20 pairs in 30 uncorrelated levels, with repulsive pairing

A grain has 30 twofold levels at ε₁, …, ε₃₀ = 0, 0, 1.2, 1.4, 4.7, 5.7, 6.5, 7.1, 7.4, 7.5, 7.6, 8.1, 9.5, 12.5, 15.4, 16.9, 18.6, 18.7, 19.1, 19.6, 20.4, 23.1, 23.2, 23.5, 25.4, 25.8, 26.3, 27.2, 27.5, 29. With b_i† creating a pair in level i and n_i = b_i†b_i = 0 or 1, H = Σ 2ε_i n_i − Σ G_ij b_i†b_j, where G_ij = −1 for all i and j. Bound the lowest energy E of 40 electrons that are all paired (3.0×10⁷ states).

After allowing for any numerical error, bounds are rounded outwards (lower ones down, upper ones up). Gaps come from the printed numbers.

The best single filling of 20 levels gives E ≤ 375 + 20 = 395. Second-order perturbation theory lowers that by 1²/1.6 + 1²/2.6 + 1²/3.4 + 1²/3.6 + … (200 terms) ≈ 9.607, to 385.393, which the bounds below show to be under E. ⟨H⟩ is linear in the positive matrix P_ij = ⟨b_i†b_j⟩ of trace 20, and a single pair's energies are ≥ −0.01, 0.63, 2.57, 3.72, 9.73, …, so E ≥ 20·(−0.01) = −0.20. Yang's cap of 20·11/30 = 22/3 on P's eigenvalues gives E ≥ (22/3)·(−0.01) + (22/3)·0.63 + (16/3)·2.57 ≥ 18.25.

Projected BCS gives E ≤ 391.179, a gain of 3.821 on the single filling, and gaps are shares of that. Minimizing ⟨H⟩ under more and more conditions that every state obeys (⪰ 0 marks a Gram matrix) gives lower bounds:
(1) P ⪰ 0, ⟨n_i⟩ ≤ 1 and Σ⟨n_i⟩ = 20 (465 moments, 0.3 s): E ≥ 374.999, gap 423%. This optimum has |P(16,17)| = 0.15, above √((1 − ⟨n₁₆⟩)(1 − ⟨n₁₇⟩)) = √((1 − 1.00)(1 − 1.00)), which (2) forbids.
(2) Holes, ⟨b_i b_j†⟩ ⪰ 0 (465 moments, 0.3 s): E ≥ 390.898, gap 7.4%.
(3) Positive density matrices for all 435 sets of two levels (900 moments, 2 s): E ≥ 390.898, no gain to these digits.
(4) ⟨n_i n_j⟩ ⪰ 0 and Σ_j ⟨n_i n_j⟩ = 20⟨n_i⟩ (900 moments, 2 s): E ≥ 390.898, no gain to these digits. This optimum violates (5), with the eigenvalue −0.013 at k = 20.
(5) The 60 matrices ⟨m b_i†b_j + (1 − m) b_j b_i†⟩ ⪰ 0, with m = n_k or 1 − n_k and i, j ≠ k (900 moments, 4 s): E ≥ 390.898, no gain to these digits.
At (5), dropping (2) gives 390.817, (3) gives 390.898 and (4) gives 390.898.

Some of the moments at some of these optima (uncertified), beside the trial states':
optimum | (1) | (2) | (4) | projected BCS
⟨n₁⟩ | 1.00 | 1.00 | 1.00 | 1.00
⟨n₁₇⟩ | 1.00 | 0.98 | 0.98 | 0.99
⟨n₁₈⟩ | 1.00 | 0.98 | 0.98 | 0.99
⟨n₁₉⟩ | 1.00 | 0.98 | 0.98 | 0.99
⟨n₂₀⟩ | 1.00 | 0.96 | 0.96 | 0.99
⟨n₂₁⟩ | 0.00 | 0.05 | 0.05 | 0.02
⟨n₂₂⟩ | 0.00 | 0.01 | 0.01 | 0.01
⟨n₂₃⟩ | 0.00 | 0.01 | 0.01 | 0.01
⟨n₂₄⟩ | 0.00 | 0.01 | 0.01 | 0.01
⟨n₃₀⟩ | 0.00 | 0.01 | 0.01 | 0.01
P(20,1) | −0.06 | 0.005 | 0.005 | 0.004
P(20,19) | −0.05 | 0.03 | 0.03 | 0.01
P(20,21) | 0.00 | −0.17 | −0.17 | −0.05
P(20,22) | 0.00 | −0.05 | −0.05 | −0.04
P(20,30) | 0.00 | −0.02 | −0.02 | −0.03
P's top eigenvalue | 1.16 | 1.23 | 1.23 | 1.16

So E is 390.898 to 391.179, with the lower bound from step (2), whose own certificate isn't printed. Other sectors are bounded by separate runs of step (5) and of the trial states. With levels 20 and 21 blocked by single electrons (energy 19.6 + 20.4) and 19 pairs in the rest, the total is 391.467 to 391.611. Breaking that pair changes the energy by 0.288 to 0.713, against 0.8 without interaction. With levels 19 and 21 blocked by single electrons (energy 19.1 + 20.4) and 19 pairs in the rest, the total is 391.951 to 392.100. Breaking that pair changes the energy by 0.772 to 1.202, against 1.3 without interaction.